A one-dimensional mixture of two Bose gases and one Fermi gas with contact repulsion

Spinless particles fill an infinite line, with ħ = 1, total density 1 and pair potentials λc δ(x − x′). We bound the ground-state energy per particle, E, at λ = 0.02, 0.1, 0.5 and 10.

Species | Density | Mass | c with A | c with B | c with C
A (boson) | 0.6 | 1 | 4 | 1 | 2
B (boson) | 0.1 | 1 | 1 | 6 | 1
C (fermion) | 0.3 | 1 | 2 | 1 | –

Bounds on E and e(γ) are rounded outwards (lower ones down, upper ones up). Gaps come from the printed numbers.

A Lieb–Liniger gas of density n, inverse mass μ and coupling g has the energy density μn³e(γ)/2, with γ = g/(μn). Here e rises from γ at weak coupling to π²/3, and is enclosed from its integral equation, at the unrounded γ. The lowest state of any symmetry is bosonic, so this is a lower bound for any set of species that share μ and g. Split H into such pieces, where the μ's of those that hold a species add to at most its 1/mass, and the g's of those that hold a pair to at most its λc. The pieces' energies add to a lower bound. Like fermions never meet, so their coupling counts as ∞.

λ | Piece | n | μ | g | γ | e(γ) ≥ | Energy
0.02 | ABC | 1 | 0.03 | 0.02 | 0.667 | 0.4640 | 0.00696
0.02 | AC | 0.9 | 0.025 | 0.02 | 0.889 | 0.5835 | 0.00532
0.02 | A | 0.6 | 0.945 | 0.04 | 0.0705 | 0.06291 | 0.00642
0.02 | B | 0.1 | 0.97 | 0.1 | 1.03 | 0.6541 | 0.00032
0.02 | C | 0.3 | 0.945 | ∞ | ∞ | 3.289 | 0.04196
So E ≥ 0.0609.
0.1 | ABC | 1 | 0.14 | 0.1 | 0.714 | 0.4906 | 0.03434
0.1 | AC | 0.9 | 0.12 | 0.1 | 0.926 | 0.6023 | 0.02634
0.1 | A | 0.6 | 0.74 | 0.2 | 0.450 | 0.3351 | 0.02678
0.1 | B | 0.1 | 0.86 | 0.5 | 5.81 | 1.892 | 0.00081
0.1 | C | 0.3 | 0.74 | ∞ | ∞ | 3.289 | 0.03286
So E ≥ 0.1211.
0.5 | ABC | 1 | 0.32 | 0.5 | 1.56 | 0.8874 | 0.1420
0.5 | AC | 0.9 | 0.27 | 0.5 | 2.06 | 1.070 | 0.1053
0.5 | A | 0.6 | 0.41 | 1 | 4.07 | 1.597 | 0.0707
0.5 | B | 0.1 | 0.68 | 2.5 | 36.8 | 2.960 | 0.0010
0.5 | C | 0.3 | 0.41 | ∞ | ∞ | 3.289 | 0.0182
So E ≥ 0.337.
10 | ABC | 1 | 0.71 | 10 | 14.1 | 2.534 | 0.8996
10 | AC | 0.9 | 0.287 | 10 | 38.7 | 2.975 | 0.3112
10 | A | 0.6 | 0.003 | 20 | 11100 | 3.288 | 0.0011
10 | B | 0.1 | 0.29 | 50 | 1720 | 3.282 | 0.0005
10 | C | 0.3 | 0.003 | ∞ | ∞ | 3.289 | 0.0001
So E ≥ 1.212.

From above, a group of species shares one Lieb–Liniger wavefunction, with μ averaged over its particles and g over its pairs. Groups that overlap are independent, and add the mean field λc n n′ for each two of their species. Separate domains divide the line; n is then the density inside one, and its energy is weighted by its share.

λ | Group | Domain (share) | n | μ | g | γ | e(γ) ≤ | Energy
0.02 | A | 1 (1) | 0.6 | 1 | 0.08 | 0.133 | 0.1139 | 0.01230
0.02 | B | 1 (1) | 0.1 | 1 | 0.12 | 1.20 | 0.7334 | 0.00037
0.02 | C | 1 (1) | 0.3 | 1 | ∞ | ∞ | 3.290 | 0.04442
Mean field adds 0.00900, so E ≤ 0.0661.
0.1 | A | 1 (1) | 0.6 | 1 | 0.4 | 0.667 | 0.4641 | 0.05012
0.1 | B | 1 (1) | 0.1 | 1 | 0.6 | 6.00 | 1.919 | 0.00096
0.1 | C | 1 (1) | 0.3 | 1 | ∞ | ∞ | 3.290 | 0.04442
Mean field adds 0.04500, so E ≤ 0.1405.
0.5 | A | 1 (1) | 0.6 | 1 | 2 | 3.33 | 1.436 | 0.1551
0.5 | B | 1 (1) | 0.1 | 1 | 3 | 30.0 | 2.894 | 0.0014
0.5 | C | 1 (1) | 0.3 | 1 | ∞ | ∞ | 3.290 | 0.0444
Mean field adds 0.2250, so E ≤ 0.426.
10 | AB | 1 (0.69) | 70/69 | 1 | 1620/49 | 32.6 | 2.922 | 1.0526
10 | C | 2 (0.31) | 30/31 | 1 | ∞ | ∞ | 3.290 | 0.4622
So E ≤ 1.515.

Method | λ = 0.02 | λ = 0.1 | λ = 0.5 | λ = 10
E ≥, pieces of one species (0.09 s per λ) | 0.0570 | 0.0954 | 0.200 | 0.380
E ≥, pieces of up to two species (0.06 s) | 0.0608 | 0.1199 | 0.327 | 1.012
E ≥, pieces of up to three species (0.07 s) | 0.0609 | 0.1211 | 0.337 | 1.212
E ≤, all independent | 0.0661 | 0.1405 | 0.426 | 4.881
E ≤, one group | 1.6450 | 1.6450 | 1.645 | 1.645
E ≤, all apart | 0.1545 | 0.3305 | 0.742 | 1.541
E ≤, best grouping | 0.0661 | 0.1405 | 0.426 | 1.515
best gap/upper bound | 7.9% | 14% | 21% | 20%